Raising a lower bound with dressed operators: 6 electrons in 6 orbitals of the penta-2,4-dieniminium ion with its C4–C5–N–H13 dihedral at 30°

The penta-2,4-dieniminium ion (C₅H₈N⁺, SMILES C=C/C=C/C=[NH2+], with its heavy atoms numbered from the left), turned about its C5–N bond so that the dihedral C4–C5–N–H13 is 30° (from 0°). Bond lengths in Å: C4–C5 1.40; C5–N 1.30; N–H14 1.01. We keep 6 electrons in 6 delocalized RHF/6-31G orbitals, named by their main parts, and freeze the other 38. Filled in the mean field: 1 = σ(C5–N) + σ(N–H14), 2 = σ(C5–N) − σ(N–H14), 3 = π(C5–N). Empty: 4 = π*(C4–C5–N), 5 = σ*(N–H14), 6 = σ*(C5–N).

Let a_p and b_p remove an up and a down electron from orbital p, and E_pq = a_p†a_q + b_p†b_q. Then H = Σ h_pq E_pq + ½ Σ (pq|rs) (E_pq E_rs − δ_qr E_ps) is defined by these rounded integrals, with h_pq = h_qp and (pq|rs) = (qp|rs) = (rs|pq). Any others are set to zero. That can drop small repulsion integrals, apart from their mean field, which we add to h. With that and the rounding, this H is only a model of the active space. Energies are in millihartree.
h11 = −4176, h22 = −3665, h33 = −3299, h44 = −2301, h55 = −2594, h66 = −2655, h12 = 2, h14 = 17, h15 = −385, h16 = 304, h24 = 12, h25 = 360, h26 = 315, h34 = −397, h45 = 20, h56 = 22
(11|11) = 731, (11|22) = 592, (11|33) = 567, (11|44) = 451, (11|55) = 538, (11|66) = 650, (22|22) = 642, (22|33) = 518, (22|44) = 375, (22|55) = 588, (22|66) = 553, (33|33) = 566, (33|44) = 397, (33|55) = 465, (33|66) = 535, (44|44) = 494, (44|55) = 329, (44|66) = 487, (55|55) = 626, (55|66) = 473, (66|66) = 680
(12|12) = 126, (13|13) = 78, (14|14) = 21, (15|15) = 77, (16|16) = 98, (23|23) = 27, (24|24) = 17, (25|25) = 112, (26|26) = 91, (34|34) = 82, (35|35) = 25, (36|36) = 22, (45|45) = 17, (46|46) = 32, (56|56) = 55
(11|12) = 50, (11|15) = 95, (11|16) = −62, (11|25) = −91, (11|26) = −38, (11|34) = 65, (11|56) = −50, (22|12) = −53, (22|15) = 57, (22|16) = −57, (22|24) = −12, (22|25) = −39, (22|26) = −67, (22|34) = 89, (22|45) = −17, (22|56) = 37, (33|15) = 84, (33|16) = −65, (33|25) = −87, (33|26) = −75, (33|34) = 101, (44|12) = 66, (44|15) = 11, (44|16) = 41, (44|24) = 14, (44|25) = −65, (44|26) = 24, (44|34) = −37, (44|45) = 21, (44|56) = −56, (55|12) = −93, (55|15) = 53, (55|16) = −70, (55|23) = 10, (55|24) = −24, (55|25) = 19, (55|26) = −36, (55|34) = 86, (55|35) = 11, (55|45) = −23, (55|46) = −13, (55|56) = 51, (66|12) = 89, (66|15) = 54, (66|16) = −25, (66|25) = −103, (66|26) = −45, (66|34) = 38, (66|45) = 11, (66|56) = −48
(12|15) = −20, (12|16) = 23, (12|24) = 17, (12|25) = −37, (12|26) = 14, (12|34) = −38, (12|45) = 15, (12|46) = 10, (12|56) = −56, (13|14) = 12, (13|24) = −19, (13|35) = 29, (13|36) = −16, (13|45) = 25, (13|46) = −28, (14|23) = −11, (14|35) = 16, (14|36) = −15, (14|46) = 11, (15|16) = −47, (15|25) = −59, (15|26) = −45, (15|34) = 46, (15|56) = −11, (16|26) = 65, (16|34) = −61, (16|45) = 10, (16|56) = −21, (23|35) = −14, (23|46) = −13, (24|25) = −13, (24|46) = 14, (25|26) = 42, (25|34) = −18, (25|45) = −17, (25|56) = 32, (26|34) = −61, (26|56) = −28, (34|45) = −12, (34|56) = 28, (35|45) = 10, (45|46) = −10, (45|56) = −15

E₀ is the lowest energy of this finite-basis H for 6 electrons with total spin 0. ⟨H⟩ is linear in the moments γ_pq = ⟨E_pq⟩ and Γ(pq|rs) = ⟨E_pq E_rs⟩ − δ_qr γ_ps, the spin-free one- and two-electron reduced density matrices (RDMs). As H is real, we can take the state to be real, with γ_pq = γ_qp and Γ(pq|rs) = Γ(rs|pq) = Γ(qp|sr). Minimizing ⟨H⟩ over all values of the moments that meet a chosen set of necessary conditions is a semidefinite program, and gives a lower bound (the variational 2-RDM method, or bootstrap).

Our operators are the excitations E_pq, the triplet excitations M_pq = √6 b_p†a_q, the singlet pairs S_pq = b_q a_p + b_p a_q, the triplet pairs T_pq = √6 a_q a_p, the hole pairs S† and T†, and c_p = √2 a_p and c†. The square roots only clear fractions. Averaging a state over all directions of its spin leaves γ and Γ unchanged, so we always do so, for trial states too. Then γ and Γ determine the averages of our operators' products. Normal ordering gives
⟨E_pq†E_rs⟩ = δ_pr γ_qs + Γ(qp|rs)
⟨M_pq†M_rs⟩ = 3δ_pr γ_qs − Γ(qp|rs) − 2Γ(qs|rp)
⟨S_pq†S_rs⟩ = Γ(pr|qs) + Γ(ps|qr)
⟨T_pq†T_rs⟩ = Γ(pr|qs) − Γ(ps|qr)
For holes, add 2δ_pq w_rs + 2δ_rs w_pq − δ_ps w_rq − δ_rq w_ps to each Γ(pq|rs), where w = δ − γ.

The N-representability conditions that we impose are:
- Sum rules, two for the number of electrons and one for the total spin: Σ γ_pp = 6, Σ_r Γ(pq|rr) = 5γ_pq and Σ_r Γ(pr|rq) = −γ_pq.
- Box bounds: 0 ≤ γ_pp ≤ 2, 0 ≤ Γ(pp|qq) ≤ 4, and any other γ is within ±1 and Γ within ±2.
- ⟨A†A⟩ ≥ 0 for each single operator A above.
- The square O†O has ⟨O†O⟩ ≥ 0 for every real combination O of the operators in a chosen basis, so that their moment matrix ⟨A†B⟩ is positive semidefinite. It has a block for each type of operator, and the constant 1 counts as type E. Complete blocks give the P (S, T), Q (S†, T†) and G (E, M) conditions.

This H is small enough to diagonalize, so we do that first. To make a trial state, we take the main kets of the exact lowest state, and optimize and round their amplitudes. This trial state, which we don't normalize, gives an upper bound. In its kets, pq creates the singlet pair a_p†b_q† + a_q†b_p†, and pp creates a_p†b_p†.
ψ = 200|11 22 33⟩ − 16|11 22 44⟩ − 12|11 33 55⟩ − 9|11 22 34⟩ − 7|11 33 66⟩ + 6|11 26 34⟩ − 6|12 33 55⟩ − 6|22 33 55⟩ − 6|22 33 66⟩ + 5|12 33 66⟩ − 4|11 33 56⟩ + 4|16 22 34⟩ − 3|11 22 55⟩ + 3|15 26 33⟩ + 3|22 33 56⟩ − 2|11 22 66⟩ + 2|11 26 44⟩ + 2|11 33 45⟩ + 2|13 22 45⟩ − 2|13 22 46⟩ − 2|15 22 34⟩ + |11 25 34⟩ + |16 22 44⟩ + |16 25 33⟩ + |33 55 66⟩
Its energy is U ≈ −14146.696, and its correlation energy, counted from its first ket, is 52. The orbitals hold 1.99, 1.98, 1.98, 0.02, 0.02 and 0.02 electrons, each rounded separately. By the gap we mean U minus the lower bound, and by a gain or loss a rise or fall of the lower bound. We also solve with complete blocks beforehand, and use that bound and E₀ to judge our progress and decide when to stop.

We start with the operators that come nearest to annihilating ψ, those whose ⟨A†A⟩ in ψ is under 0.7 times its average over all states with this number and spin:
Block E: all but the constant, E11, E22, E33, E41, E42, E43, E51, E52, E53, E61, E62 and E63
Block M: all but M41, M42, M43, M51, M52, M53, M61, M62 and M63
Block S: all but S11, S12, S13, S22, S23 and S33
Block S†: all but S44†, S45†, S46†, S55†, S56† and S66†
Block T: all but T12, T13 and T23
Block T†: all but T45†, T46† and T56†
Block c: c4, c5, c6
Block c†: c1†, c2†, c3†
The bound is then −17141.

The solver's cost grows with the size of the moment matrix, so here we add dressed operators: fixed combinations of up to 4 terms, each of which takes only one row. To find candidates, we take the matrix that each block would have if it were complete, as 1 − θ times its value at the minimizer plus θ times its value in ψ. We search it for small submatrices with a negative eigenvalue, and round the lowest eigenvectors of the most promising. There are three ways to use each: imposing only its own square, adding it to the basis as one operator, so that it can mix with the others in its block, and adding each of its terms separately. Each way includes the one before. At each step we try each candidate as one operator, and keep the one that gains most. Afterwards we compare the three ways for the winner and a random sample of the others. Choices are made before rounding, and ties or very near ties are broken arbitrarily. Gains, losses and computed bounds follow from the rounded gaps, so a very small gain or loss shows as zero. Moments, matrix entries, weights and other diagnostics are each rounded from unrounded values, so they can disagree in the last digits, or show as zero when small. Numbers are computed in floating point unless they are called proved. Proved bounds are rounded outwards, and the windows between them come from the printed numbers, as do percentages. By the minimizer we mean the optimal moments, taken near their analytic centre if they aren't unique.

The dual solution is a certificate: it writes ⟨H⟩ as the bound plus nonnegative terms, such as weighted squares. A term's slack is its value in ψ, so the slacks add up to the gap and show where the bound, or ψ, falls short. In a tight certificate, an operator's square can therefore have a large weight only if the operator nearly annihilates ψ. A certificate's split into squares isn't unique, so squares that we quote in different places can come from different splits.

Step 1. The gap is 2994. We try 34 candidates, and show 5.
Slack in each block or other part of the certificate, leaving out any that rounds to zero: box bounds 2951, single operators 14, E 12, M 5, S 4, S† 4, T 2, T† 2.
The off-diagonal moments that lower the minimizer's energy most, relative to ψ, are Γ(11|25) = 2 (0.00 in ψ; coefficient −182 in ⟨H⟩, counting every term with this moment), Γ(25|33) = 2 (0.00 in ψ; coefficient −174 in ⟨H⟩) and Γ(26|33) = 2 (−0.01 in ψ; coefficient −150 in ⟨H⟩).
The minimizer has Γ(16|26) = −2 (−0.05 in ψ; coefficient 130 in ⟨H⟩), Γ(15|25) = 2 (0.06 in ψ; coefficient −118 in ⟨H⟩), Γ(11|22) = 4, Γ(12|21) = −2, Γ(55|55) = 0, Γ(56|56) = 0 and Γ(66|66) = 0. For O = S12 − 0.8 S55 + 0.8 S66,
⟨O†O⟩ = [Γ(11|22) + Γ(12|21)] + 1.28Γ(55|55) + 1.28Γ(66|66) − 3.2Γ(15|25) + 3.2Γ(16|26) − 2.56Γ(56|56) = 2.00 + 0.00 + 0.00 − 6.40 − 6.40 + 0.00 = −10.80, against 1.6 in ψ.
θ | O | ⟨O†O⟩ | in ψ | gain from its square | as one operator | as separate terms
0 | E15 − E26 + 0.8 E43 − 0.8 E62 | −10 | 2.1 | 578 | 1435 | 1633
0 | E15 − E26 + E43 | −6.0 | 1.7 | 276 | 867 | 867
0 | S12 − 0.8 S55 + 0.8 S66 | −11 | 1.6 | 398 | 489 | 489
0.7 | T35 + T36 + 0.9 T46 + 0.4 T23 | −5.3 | 0.92 | 3 | 4 | 4
0 | c5 + c6 − 0.7 c2 | −1.8 | 1.0 | 2 | 4 | 4
We keep E15 − E26 + 0.8 E43 − 0.8 E62. Since E26 takes an electron from the nearly empty σ*(C5–N), it nearly annihilates ψ, and its square averages to only 0.013 there.

Step 2. The gap is 1559. We try 28 candidates, and show 5.
Slack by part: box bounds 1518, E 26, M 6, S 3, S† 3, T 2, T† 1.
Off the diagonal, the energy is lowered most by Γ(16|26) = −2 (−0.05 in ψ; coefficient 130 in ⟨H⟩), Γ(15|25) = 2 (0.06 in ψ; coefficient −118 in ⟨H⟩), Γ(25|25) = −2 (−0.12 in ψ; coefficient 112 in ⟨H⟩) and Γ(16|16) = −2 (−0.06 in ψ; coefficient 98 in ⟨H⟩).
The minimizer has Γ(14|14) = −2 (0.00 in ψ; coefficient 21 in ⟨H⟩), Γ(14|35) = −2 (0.00 in ψ; coefficient 32 in ⟨H⟩), γ11 = 1.98, γ44 = 0.03, γ55 = 0.01, Γ(14|41) = −0.02, Γ(14|53) = 0.00 and Γ(35|53) = −0.01. For O = E14 + E35 + E41,
⟨O†O⟩ = [γ44 + Γ(14|41)] + [γ55 + Γ(35|53)] + [γ11 + Γ(14|41)] + 2Γ(14|53) + 2Γ(14|14) + 2Γ(14|35) = 0.01 + 0.00 + 1.96 + 0.00 − 4.00 − 4.00 = −6.03, against 2.0 in ψ.
θ | O | ⟨O†O⟩ | in ψ | gain from its square | as one operator | as separate terms
0 | E14 + E35 + 0.8 E41 + 0.8 E53 | −10 | 2.5 | 103 | 127 | 211
0 | E14 + E35 + E41 | −6.0 | 2.0 | 64 | 163 | 163
0.7 | M15 − M25 − 0.5 M51 + 0.5 M52 | −21 | 2.2 | 414 | 629 | 970
0 | S45 + 0.6 S13 − 0.5 S22 | −7.1 | 1.6 | 42 | 61 | 484
0 | S11† + S22† + 0.8 S44† + 0.8 S66† | −21 | 4.7 | 117 | 232 | 415
We keep M15 − M25 − 0.5 M51 + 0.5 M52. Since M25 takes an electron from the nearly empty σ*(N–H14), it nearly annihilates ψ, and its square averages to only 0.031 there.

Step 3. The gap is 930. We try 30 candidates, and show 5.
Terms with most slack, taking at most one from each block: 98(2 + Γ(16|16)) has 190; 71(2 + Γ(25|25)) has 134.
Off the diagonal, the energy is lowered most by Γ(16|26) = −2 (−0.05 in ψ; coefficient 130 in ⟨H⟩), Γ(25|25) = −2 (−0.12 in ψ; coefficient 112 in ⟨H⟩) and Γ(16|16) = −2 (−0.06 in ψ; coefficient 98 in ⟨H⟩).
The minimizer has Γ(14|15) = 2.00 (0.00 in ψ; coefficient 0 in ⟨H⟩) and Γ(24|25) = 2 (0.02 in ψ; coefficient −26 in ⟨H⟩). For A = S11†, B = S22†, C = S45† and D = S44†,
⟨A†A⟩ = 4 − 4γ11 + 2Γ(11|11) = 0.01
⟨A†B⟩ = 2Γ(12|12) = 0.00, ⟨B†B⟩ = 4 − 4γ22 + 2Γ(22|22) = 0.01
⟨A†C⟩ = 2Γ(14|15) = 4.00, ⟨B†C⟩ = 2Γ(24|25) = 4, ⟨C†C⟩ = 2 − γ44 − γ55 + Γ(44|55) + Γ(45|54) = 1.94
⟨A†D⟩ = 2Γ(14|14) = −4, ⟨B†D⟩ = 2Γ(24|24) = −4, ⟨C†D⟩ = −2γ45 + 2Γ(44|45) = 0.00, ⟨D†D⟩ = 4 − 4γ44 + 2Γ(44|44) = 3.87
So O = A + B − 0.9C + 0.8D has ⟨O†O⟩ = −23, against 4.1 in ψ.
θ | O | ⟨O†O⟩ | in ψ | gain from its square | as one operator | as separate terms
0.7 | M25 − 0.9 M24 − 0.5 M52 | −10 | 1.1 | 94 | 341 | 341
0 | S11† + S22† − 0.9 S45† + 0.8 S44† | −23 | 4.1 | 76 | 95 | 227
0 | S45† − 0.8 S11† − 0.8 S22† | −11 | 1.9 | 28 | 59 | 59
0 | T56 − 0.5 T12 | −2.6 | 1.4 | 1 | 10 | 10
0.7 | T12† − 0.2 T56† | −1.4 | 0.21 | 4 | 11 | 11
We keep M25 − 0.9 M24 − 0.5 M52.

Step 4. The gap is 589. We try 29 candidates, and show 5.
Terms with most slack: 98(2 + Γ(16|16)) has 190; 47(2 + Γ(34|34)) has 87; 30(2 − Γ(14|36)) has 61.
Off the diagonal, the energy is lowered most by Γ(16|26) = −2 (−0.05 in ψ; coefficient 130 in ⟨H⟩), Γ(16|16) = −2 (−0.06 in ψ; coefficient 98 in ⟨H⟩), Γ(26|26) = −2 (−0.07 in ψ; coefficient 91 in ⟨H⟩) and Γ(34|34) = −2 (−0.16 in ψ; coefficient 82 in ⟨H⟩).
The minimizer has Γ(14|36) = 2 (−0.02 in ψ; coefficient −30 in ⟨H⟩), Γ(16|34) = −1.67 (0.10 in ψ; coefficient −122 in ⟨H⟩), Γ(11|33) = 3.84, Γ(13|31) = −1.89, Γ(44|66) = 0.04 and Γ(46|64) = 0.00. For O = T46 − 0.5 T13,
⟨O†O⟩ = [Γ(44|66) − Γ(46|64)] + 0.25[Γ(11|33) − Γ(13|31)] − [Γ(14|36) − Γ(16|34)] = 0.04 + 1.43 − 3.67 = −2.20, against 1.6 in ψ.
θ | O | ⟨O†O⟩ | in ψ | gain from its square | as one operator | as separate terms
0 | S11† + 0.6 S66† | −3.4 | 1.3 | 138 | 310 | 310
0.7 | S33† + 0.3 S44† + 0.3 S55† | −4.1 | 0.52 | 84 | 173 | 220
0 | T46 − 0.5 T13 | −2.2 | 1.6 | 17 | 31 | 31
0.7 | T46 − 0.2 T13 | −1.2 | 0.29 | 23 | 31 | 31
0.7 | T13† + 0.5 T36† + 0.4 T23† − 0.2 T46† | −1.8 | 0.27 | 27 | 30 | 30
We keep S11† + 0.6 S66†.

Step 5. The gap is 279.0. We try 25 candidates, and show 6.
Slack by part: box bounds 186, E 45, M 28, S 2, S† 15, T 2, T† 1.
Terms with most slack: 30(2 − Γ(14|36)) has 61; 25(2 + Γ(35|35)) has 49; 21(2 + Γ(14|14)) has 42.
Off the diagonal, the energy is lowered most by Γ(22|34) = −1.30 (−0.16 in ψ; coefficient 178 in ⟨H⟩), Γ(11|34) = −1.29 (−0.16 in ψ; coefficient 130 in ⟨H⟩), Γ(33|34) = −0.70 (−0.09 in ψ; coefficient 202 in ⟨H⟩) and Γ(34|34) = −1.00 (−0.16 in ψ; coefficient 82 in ⟨H⟩).
The minimizer has Γ(14|14) = −2 (0.00 in ψ; coefficient 21 in ⟨H⟩), Γ(24|24) = −2 (0.00 in ψ; coefficient 17 in ⟨H⟩), Γ(11|11) = 1.95, Γ(12|12) = 0.03, Γ(22|22) = 1.94 and Γ(44|44) = 0.05. For O = S44 + 0.5 S11 + 0.5 S22,
⟨O†O⟩ = 2Γ(44|44) + 0.5Γ(11|11) + 0.5Γ(22|22) + 2Γ(14|14) + 2Γ(24|24) + Γ(12|12) = 0.10 + 0.98 + 0.97 − 4.00 − 4.00 + 0.03 = −5.92, against 2.0 in ψ.
θ | O | ⟨O†O⟩ | in ψ | gain from its square | as one operator | as separate terms
0.7 | E14 + 0.3 E41 − 0.3 E63 | −2.1 | 0.36 | 72.5 | 106.4 | 108.5
0 | M14 − 0.7 M41 − 0.4 M36 | −7.2 | 2.8 | 35.9 | 105.7 | 105.7
0 | S44 + 0.5 S11 + 0.5 S22 | −5.9 | 2.0 | 50.4 | 79.7 | 94.0
0 | S55 + 0.7 S33 | −3.9 | 1.9 | 34.3 | 67.6 | 67.6
0.7 | S44 + 0.3 S11 + 0.3 S22 + 0.2 S33 | −4.7 | 0.77 | 64.7 | 133.7 | 161.2
0 | S46 − 0.7 S13 | −2.4 | 0.86 | 49.2 | 68.7 | 68.7
We keep S44 + 0.3 S11 + 0.3 S22 + 0.2 S33.

Step 6. The gap is 145.3. We try 25 candidates, and show 6.
Slack by part: box bounds 68, E 36, M 23, S 8, S† 7, T 2, T† 1.
Terms with most slack: 30(2 − Γ(14|36)) has 61; the square of E16 − 0.62 E15 − 0.57 E34 + 0.41 E26 + … with weight 209 has 31; the square of M16 − 0.5 M34 + 0.4 M25 − 0.3 M44 + … with weight 85 has 14.
The minimizer has Γ(14|36) = 2 (−0.02 in ψ; coefficient −30 in ⟨H⟩), γ33 = 1.87, γ44 = 0.13, Γ(14|41) = −0.13 and Γ(36|63) = −0.03. For O = E14 − 0.6 E63,
⟨O†O⟩ = [γ44 + Γ(14|41)] + 0.36[γ33 + Γ(36|63)] − 1.2Γ(14|36) = 0.00 + 0.66 − 2.40 = −1.74, against 0.73 in ψ.
θ | O | ⟨O†O⟩ | in ψ | gain from its square | as one operator | as separate terms
0 | E14 + 0.8 E41 − 0.6 E36 − 0.5 E63 | −5.4 | 1.8 | 13.5 | 68.5 | 74.3
0.7 | E14 − 0.6 E36 + 0.4 E41 − 0.3 E63 | −3.3 | 0.51 | 17.6 | 67.7 | 74.3
0 | E14 − 0.6 E63 | −1.7 | 0.73 | 43.3 | 65.1 | 65.1
0 | S46 − 0.7 S13 | −2.4 | 0.86 | 47.9 | 68.0 | 68.0
0 | S22† − 0.7 S44† | −3.8 | 1.9 | 5.5 | 15.3 | 15.3
0 | c3† − 0.3 c4† | −0.049 | 0.16 | 0.4 | 0.4 | 0.4
We keep E14 + 0.8 E41 − 0.6 E36 − 0.5 E63.

If a square averages to −v at the minimizer, forcing it up to zero should raise the bound by about kv²/2, where k is its stiffness. A new operator often gains more than that, since it allows other squares too. One extra solve gives the stiffness of every square: 1/k = gᵀ(∇²Φ)⁻¹g, where g is the gradient of that average with respect to the independent moments, and Φ = −μ Σ log det is the interior-point solver's barrier, summed over the blocks and scalar inequalities, at the central path's point with μ = gap/200. These estimates can be a poor guide, so we leave them out at steps where box bounds account for much of the gap, and out of a step's table if that has an estimate far above the gap.

Step 7. The gap is 76.8. We try 22 candidates, and show 5.
Off the diagonal, the energy is lowered most by Γ(22|34) = −0.48 (−0.16 in ψ; coefficient 178 in ⟨H⟩), Γ(11|34) = −0.47 (−0.16 in ψ; coefficient 130 in ⟨H⟩) and Γ(34|34) = −0.61 (−0.16 in ψ; coefficient 82 in ⟨H⟩).
The minimizer has Γ(34|34) = −0.61 (−0.16 in ψ; coefficient 82 in ⟨H⟩), Γ(33|33) = 1.83 and Γ(44|44) = 0.03. For O = S44 + 0.3 S33,
⟨O†O⟩ = 2Γ(44|44) + 0.18Γ(33|33) + 1.2Γ(34|34) = 0.06 + 0.33 − 0.73 = −0.34, against 0.19 in ψ.
θ | O | ⟨O†O⟩ | in ψ | k | kv²/2 | gain from its square | as one operator | as separate terms
0.7 | E34 + 0.15 E43 − 0.1 E61 + 0.07 E22 | −0.10 | 0.028 | 430 | 2.2 | 3.5 | 22.0 | 30.4
0.7 | M34 − 0.5 M16 − 0.2 M43 + 0.1 M61 | −0.74 | 0.12 | 19 | 5.2 | 6.2 | 21.0 | 25.7
0.7 | M34 − 0.15 M43 | −0.31 | 0.033 | 37 | 1.8 | 2.4 | 13.9 | 13.9
0 | S44 + 0.3 S33 | −0.34 | 0.19 | 23 | 1.3 | 1.7 | 5.4 | 5.4
0 | T12† + 0.3 T23† − 0.05 T56† | −0.0030 | 0.010 | 660 | <0.1 | 0.0 | 0.2 | 0.2
We keep E34 + 0.15 E43 − 0.1 E61 + 0.07 E22. To see why E34 and E43 go together, note that E34|11 22 44⟩ = E43|11 22 33⟩. These kets have amplitudes −16 and 200 in ψ, so they cancel in E34 + 0.08 E43. Its square averages to 0.022 in ψ, against 0.035 for E34 alone.

Step 8. The gap is 54.8. We try 19 candidates, and show 4.
Terms with most slack: the square of E16 − 0.83 E15 + 0.74 E26 − 0.66 E34 + … with weight 158 has 15; the square of M16 − 0.37 M26 − 0.3 M34 + 0.16 M25 + … with weight 124 has 11.
The minimizer has Γ(14|36) = 0.34 (−0.02 in ψ; coefficient −30 in ⟨H⟩). For A = M34, B = M16, C = M43 and D = M61,
⟨A†A⟩ = 3γ44 − 2Γ(33|44) − Γ(34|43) = 0.08
⟨A†B⟩ = −2Γ(13|46) − Γ(16|43) = −0.01, ⟨B†B⟩ = 3γ66 − 2Γ(11|66) − Γ(16|61) = 0.08
⟨A†C⟩ = −3Γ(34|34) = 0.76, ⟨B†C⟩ = −2Γ(14|36) − Γ(16|34) = −0.82, ⟨C†C⟩ = 3γ33 − 2Γ(33|44) − Γ(34|43) = 5.80
⟨A†D⟩ = −2Γ(14|36) − Γ(16|34) = −0.82, ⟨B†D⟩ = −3Γ(16|16) = 0.55, ⟨C†D⟩ = −2Γ(13|46) − Γ(16|43) = −0.01, ⟨D†D⟩ = 3γ11 − 2Γ(11|66) − Γ(16|61) = 5.88
So O = A − 0.9B − 0.2C + 0.2D has ⟨O†O⟩ = −0.49, against 0.24 in ψ.
θ | O | ⟨O†O⟩ | in ψ | k | kv²/2 | gain from its square | as one operator | as separate terms
0.7 | E14 − 0.7 E35 − 0.1 E63 − 0.05 E41 | −0.10 | 0.029 | 490 | 2.5 | 3.3 | 4.1 | 4.1
0.7 | E14 − 0.05 E63 − 0.03 E41 | −0.039 | 0.0088 | 2200 | 1.7 | 1.9 | 4.1 | 4.1
0 | M34 − 0.9 M16 − 0.2 M43 + 0.2 M61 | −0.49 | 0.24 | 18 | 2.2 | 2.7 | 13.5 | 15.1
0.7 | S13† + 0.5 S23† − 0.1 S46† | −0.086 | 0.0060 | 19 | 0.1 | 0.0 | 2.8 | 2.8
We keep M34 − 0.9 M16 − 0.2 M43 + 0.2 M61.

Step 9. The gap is 41.3. We try 25 candidates, and show 5.
Off the diagonal, the energy is lowered most by γ16 = −0.036 (−0.005 in ψ; coefficient 608 in ⟨H⟩), γ26 = −0.034 (−0.007 in ψ; coefficient 630 in ⟨H⟩) and Γ(15|26) = 0.23 (0.05 in ψ; coefficient −90 in ⟨H⟩).
The minimizer has Γ(15|26) = 0.23 (0.05 in ψ; coefficient −90 in ⟨H⟩) and Γ(26|34) = 0.23 (0.11 in ψ; coefficient −122 in ⟨H⟩). For A = E26, B = E43, C = E51 and D = E52,
⟨A†A⟩ = γ66 + Γ(26|62) = 0.029
⟨A†B⟩ = Γ(26|34) = 0.230, ⟨B†B⟩ = γ33 + Γ(34|43) = 1.97
⟨A†C⟩ = Γ(15|26) = 0.227, ⟨B†C⟩ = Γ(15|43) = 0.03, ⟨C†C⟩ = γ11 + Γ(15|51) = 1.96
⟨A†D⟩ = Γ(25|26) = −0.106, ⟨B†D⟩ = Γ(25|43) = −0.02, ⟨C†D⟩ = γ12 + Γ(15|52) = −0.01, ⟨D†D⟩ = γ22 + Γ(25|52) = 1.95
So O = A − 0.1B − 0.1C + 0.1D has ⟨O†O⟩ = −0.024, against 0.032 in ψ.
θ | O | ⟨O†O⟩ | in ψ | k | kv²/2 | gain from its square | as one operator | as separate terms
0 | E26 − 0.1 E43 − 0.1 E51 + 0.1 E61 | −0.027 | 0.031 | 3300 | 1.2 | 1.4 | 12.0 | 15.2
0 | E26 − 0.1 E43 − 0.1 E51 + 0.1 E52 | −0.024 | 0.032 | 3900 | 1.1 | 1.2 | 11.7 | 18.9
0 | M35 − 0.1 M53 | −0.044 | 0.045 | 200 | 0.2 | 0.3 | 1.2 | 1.2
0 | S55 − S66 − 0.8 S44 − 0.3 S12 | −0.16 | 0.089 | 18 | 0.2 | 0.3 | 1.9 | 1.9
0 | T23† + 0.2 T24† + 0.1 T46† | −0.025 | 0.031 | 500 | 0.2 | 0.2 | 0.7 | 0.7
We keep E26 − 0.1 E43 − 0.1 E51 + 0.1 E61. Note that E26|11 26 34⟩ = 2 E43|11 22 33⟩. These kets have amplitudes 6 and 200 in ψ, so they cancel in E26 − 0.06 E43. Its square averages to 0.0064 in ψ, against 0.013 for E26 alone.

Step 10. The gap is 29.27. We try 24 candidates, and show 6.
Slack by part: E 10.8, M 10.8, S 3.9, S† 2.3, T 0.8, T† 0.7.
Terms with most slack: the square of E26 + 0.81 E16 − 0.67 E15 + 0.56 E25 + … with weight 165 has 7; the square of M15 − 0.74 M25 − 0.66 M26 + 0.31 M16 + … with weight 79 has 5.
Off the diagonal, the energy is lowered most by Γ(22|34) = −0.30 (−0.16 in ψ; coefficient 178 in ⟨H⟩), Γ(11|34) = −0.28 (−0.16 in ψ; coefficient 130 in ⟨H⟩), Γ(33|34) = −0.15 (−0.09 in ψ; coefficient 202 in ⟨H⟩) and Γ(15|34) = −0.14 (−0.06 in ψ; coefficient 92 in ⟨H⟩).
The minimizer has Γ(24|36) = −0.27 (−0.06 in ψ; coefficient 0 in ⟨H⟩), Γ(22|33) = 3.87, Γ(23|32) = −1.92, Γ(26|34) = 0.17, Γ(44|66) = 0.015 and Γ(46|64) = −0.001. For O = T46 + 0.07 T23,
⟨O†O⟩ = [Γ(44|66) − Γ(46|64)] + 0.0049[Γ(22|33) − Γ(23|32)] + 0.14[Γ(24|36) − Γ(26|34)] = 0.0160 + 0.0284 − 0.0616 = −0.0172, against 0.013 in ψ.
θ | O | ⟨O†O⟩ | in ψ | k | kv²/2 | gain from its square | as one operator | as separate terms
0 | E24 + 0.8 E36 + 0.2 E42 + 0.1 E63 | −0.086 | 0.070 | 92 | 0.34 | 0.37 | 1.48 | 2.03
0.7 | E24 + E36 + 0.1 E42 + 0.1 E63 | −0.079 | 0.018 | 190 | 0.59 | 0.69 | 1.30 | 2.03
0 | M35 − 0.1 M53 | −0.083 | 0.045 | 160 | 0.55 | 0.63 | 2.07 | 2.07
0.7 | S33† + 0.7 S22† + 0.1 S44† + 0.1 S55† | −0.16 | 0.018 | 150 | 1.9 | 1.96 | 3.54 | 3.75
0 | T46 + 0.07 T23 | −0.017 | 0.013 | 1100 | 0.16 | 0.23 | 0.43 | 0.43
0.7 | T46 + 0.04 T23 + 0.01 T13 | −0.0094 | 0.0022 | 1500 | 0.07 | 0.11 | 0.40 | 0.43
We keep S33† + 0.7 S22† + 0.1 S44† + 0.1 S55†. Note that S22†|11 33 55⟩ = S55†|11 22 33⟩. These kets have amplitudes −12 and 200 in ψ, so they cancel in S22† + 0.06 S55†. Its square averages to 0.0090 in ψ, against 0.023 for S22† alone.

Step 11. The gap is 25.73. We try 21 candidates, and show 6.
The minimizer has Γ(25|26) = −0.13 (−0.04 in ψ; coefficient 84 in ⟨H⟩) and Γ(25|25) = −0.18 (−0.12 in ψ; coefficient 112 in ⟨H⟩). For A = E25, B = E52, C = E62 and D = E51,
⟨A†A⟩ = γ55 + Γ(25|52) = 0.0155
⟨A†B⟩ = Γ(25|25) = −0.178, ⟨B†B⟩ = γ22 + Γ(25|52) = 1.95
⟨A†C⟩ = Γ(25|26) = −0.127, ⟨B†C⟩ = Γ(25|62) = 0.01, ⟨C†C⟩ = γ22 + Γ(26|62) = 1.97
⟨A†D⟩ = Γ(15|25) = 0.105, ⟨B†D⟩ = γ12 + Γ(15|52) = −0.01, ⟨C†D⟩ = Γ(15|62) = −0.02, ⟨D†D⟩ = γ11 + Γ(15|51) = 1.96
So O = A + 0.1B + 0.1C − 0.05D has ⟨O†O⟩ = −0.011, against 0.018 in ψ.
θ | O | ⟨O†O⟩ | in ψ | k | kv²/2 | gain from its square | as one operator | as separate terms
0.7 | E36 + 0.05 E42 | −0.0095 | 0.0015 | 4200 | 0.19 | 0.27 | 1.12 | 1.12
0 | E25 + 0.1 E52 + 0.1 E62 − 0.05 E51 | −0.011 | 0.018 | 7200 | 0.44 | 0.63 | 7.25 | 10.79
0 | S66 − 0.8 S55 + 0.2 S12 | −0.050 | 0.022 | 400 | 0.50 | 0.68 | 1.07 | 1.07
0 | S22† − 0.5 S12† + 0.1 S55† + 0.1 S56† | −0.038 | 0.011 | 950 | 0.69 | 2.17 | 3.12 | 3.34
0 | S22† + 0.1 S55† + 0.1 S56† | −0.022 | 0.020 | 1300 | 0.31 | 0.66 | 3.12 | 3.34
0 | T46 + 0.3 T24 − 0.3 T36 + 0.1 T23 | −0.014 | 0.028 | 640 | 0.06 | 0.09 | 0.19 | 0.19
We keep E25 + 0.1 E52 + 0.1 E62 − 0.05 E51. Note that E25|11 33 55⟩ = E52|11 22 33⟩. These kets have amplitudes −12 and 200 in ψ, so they cancel in E25 + 0.06 E52. Its square averages to 0.0031 in ψ, against 0.010 for E25 alone.

Step 12. The gap is 18.48. We try 24 candidates, and show 5.
Slack by part: E 6.8, M 6.6, S 1.5, S† 2.1, T 0.9, T† 0.6.
Terms with most slack: the square of E26 + 0.79 E16 − 0.66 E15 − 0.53 E34 + … with weight 208 has 2.6; the square of M15 − 0.52 M25 + 0.29 M24 − 0.26 M26 + … with weight 88 has 2.5.
The minimizer has Γ(16|26) = −0.099 (−0.05 in ψ; coefficient 130 in ⟨H⟩), Γ(15|25) = 0.11 (0.06 in ψ; coefficient −118 in ⟨H⟩), Γ(56|56) = 0.008 (0.003 in ψ; coefficient 55 in ⟨H⟩), Γ(11|22) = 3.92, Γ(12|21) = −1.95, Γ(55|55) = 0.016 and Γ(66|66) = 0.009. For O = S66 − 0.9 S55 + 0.2 S12,
⟨O†O⟩ = 2Γ(66|66) + 1.62Γ(55|55) + 0.04[Γ(11|22) + Γ(12|21)] − 3.6Γ(56|56) + 0.8Γ(16|26) − 0.72Γ(15|25) = 0.018 + 0.026 + 0.079 − 0.029 − 0.079 − 0.079 = −0.064, against 0.021 in ψ.
θ | O | ⟨O†O⟩ | in ψ | k | kv²/2 | gain from its square | as one operator | as separate terms
0 | E36 + 0.1 E42 | −0.024 | 0.010 | 2000 | 0.58 | 0.67 | 2.16 | 2.16
0.7 | E36 + 0.7 E35 + 0.07 E42 + 0.04 E53 | −0.039 | 0.0051 | 1200 | 0.91 | 1.09 | 2.30 | 3.27
0.7 | M35 − 0.04 M53 − 0.03 M41 | −0.036 | 0.0045 | 800 | 0.52 | 0.68 | 1.79 | 2.30
0 | S66 − 0.9 S55 + 0.2 S12 | −0.064 | 0.021 | 420 | 0.86 | 1.19 | 2.13 | 2.13
0.7 | S12† − S22† − 0.1 S55† − 0.1 S56† | −0.050 | 0.0057 | 690 | 0.86 | 1.85 | 2.58 | 2.79
We keep S12† − S22† − 0.1 S55† − 0.1 S56†.

Step 13. The gap is 15.90. We try 23 candidates, and show 5.
θ | O | ⟨O†O⟩ | in ψ | k | kv²/2 | gain from its square | as one operator | as separate terms
0 | E36 + 0.1 E42 | −0.0094 | 0.010 | 2000 | 0.09 | 0.10 | 1.57 | 1.57
0 | S13† + 0.1 S45† | −0.022 | 0.013 | 1900 | 0.46 | 0.46 | 1.88 | 1.88
0 | T46 + 0.06 T23 | −0.0055 | 0.0088 | 1800 | 0.03 | 0.04 | 0.25 | 0.25
0.7 | T46 − 0.13 T36 + 0.04 T23 + 0.02 T13 | −0.0052 | 0.0015 | 2600 | 0.04 | 0.05 | 0.37 | 0.38
0 | T23† + 0.2 T24† + 0.06 T46† + 0.03 T45† | −0.010 | 0.011 | 1500 | 0.08 | 0.10 | 0.48 | 0.51
We keep S13† + 0.1 S45†.

Step 14. The gap is 14.02. We try 21 candidates, and show 5.
θ | O | ⟨O†O⟩ | in ψ | k | kv²/2 | gain from its square | as one operator | as separate terms
0 | E36 + 0.5 E35 + 0.1 E42 | −0.017 | 0.010 | 1400 | 0.20 | 0.24 | 0.74 | 0.74
0.7 | S66 − 0.7 S55 + 0.1 S12 | −0.028 | 0.0009 | 870 | 0.34 | 0.36 | 1.05 | 1.05
0 | S55 − S66 − 0.2 S12 | −0.041 | 0.019 | 380 | 0.32 | 0.37 | 1.05 | 1.05
0.7 | S13† + 0.05 S45† − 0.05 S46† | −0.0034 | 0.0012 | 7600 | 0.04 | 0.05 | 0.25 | 0.25
0 | T46 − 0.4 T36 + 0.2 T24 + 0.07 T23 | −0.013 | 0.013 | 1500 | 0.13 | 0.15 | 0.32 | 0.32
We keep S66 − 0.7 S55 + 0.1 S12. Note that S66|12 33 66⟩ = −2 S12|11 22 33⟩. These kets have amplitudes 5 and 200 in ψ, so they cancel in S66 + 0.05 S12. Its square averages to 0.0088 in ψ, against 0.014 for S66 alone.

Step 15. The gap is 12.97. We try 21 candidates, and show 5.
θ | O | ⟨O†O⟩ | in ψ | k | kv²/2 | gain from its square | as one operator | as separate terms
0 | E26 + 0.9 E34 + 0.4 E25 + 0.07 E22 | −0.012 | 0.0082 | 4300 | 0.31 | 0.30 | 1.35 | 1.35
0 | M14 − 0.7 M24 − 0.06 M53 | −0.0083 | 0.0087 | 950 | 0.03 | 0.04 | 0.35 | 0.35
0 | S13† + 0.1 S45† − 0.06 S46† | −0.0030 | 0.011 | 6300 | 0.03 | 0.03 | 0.14 | 0.14
0.7 | T46 − 0.1 T36 + 0.04 T23 + 0.02 T13 | −0.0085 | 0.0014 | 2900 | 0.10 | 0.10 | 0.43 | 0.44
0 | T46 − 0.3 T36 + 0.2 T24 + 0.07 T23 | −0.015 | 0.012 | 1600 | 0.18 | 0.17 | 0.31 | 0.31
We keep E26 + 0.9 E34 + 0.4 E25 + 0.07 E22.

With 15 dressed operators, the bound is −14158.32 and the gap is 11.62. We stop here to keep the program small. The operators' squares alone would leave a gap of 1094, and their separate terms (21 new operators) would leave 8.67.
For comparison, a greedy search with up to 15 plain operators picks these, with the gap after each: E62 → 2012; E51 → 1288; E43 → 806; S22 → 513; M61 → 268.6; E53 → 158.9; S33 → 106.7; S11 → 61.5; E52 → 41.0; E61 → 31.1; S13 → 24.22; S55† → 19.31; E22 → 16.63; S12 → 14.25; S66† → 13.06.

Completing every block, which gives all of P, Q and G, would leave a gap of 5.85. Adding the T1 and T2 conditions as well, ⟨O†O + OO†⟩ ≥ 0 for every cubic O, would leave 1.789.

The sum-of-squares certificate for the conditions that we chose, rounded to rational numbers and verified in exact arithmetic, proves E₀ ≥ −14158.32. These are some of its main squares:
weight | operator | slack
351 | E16 + 0.51 E26 − 0.33 E15 − 0.25 E34 + … | 0.8
162 | E25 + 0.75 E26 − 0.71 E15 − 0.43 E34 + … | 1.5
96 | E12 − 0.67 E56 + 0.47 E66 − 0.46 E55 + … | 0.6
91 | S55 + 0.41 S25 + 0.4 S66 + 0.18 S56 + … | 0.6
78 | M66 + 0.82 M11 + 0.68 M22 + 0.61 M33 + … | 0.4
34 | M34 − 0.53 M16 + 0.43 M25 − 0.41 M22 + … | 0.8

With the trial state, we have proved −14158.32 ≤ E₀ ≤ −14146.69, a window of 11.63, or 22% of ψ's correlation energy. Our earlier diagonalization gave E₀ ≈ −14148.36, so the lower bound is off by 9.96 and the upper by 1.67.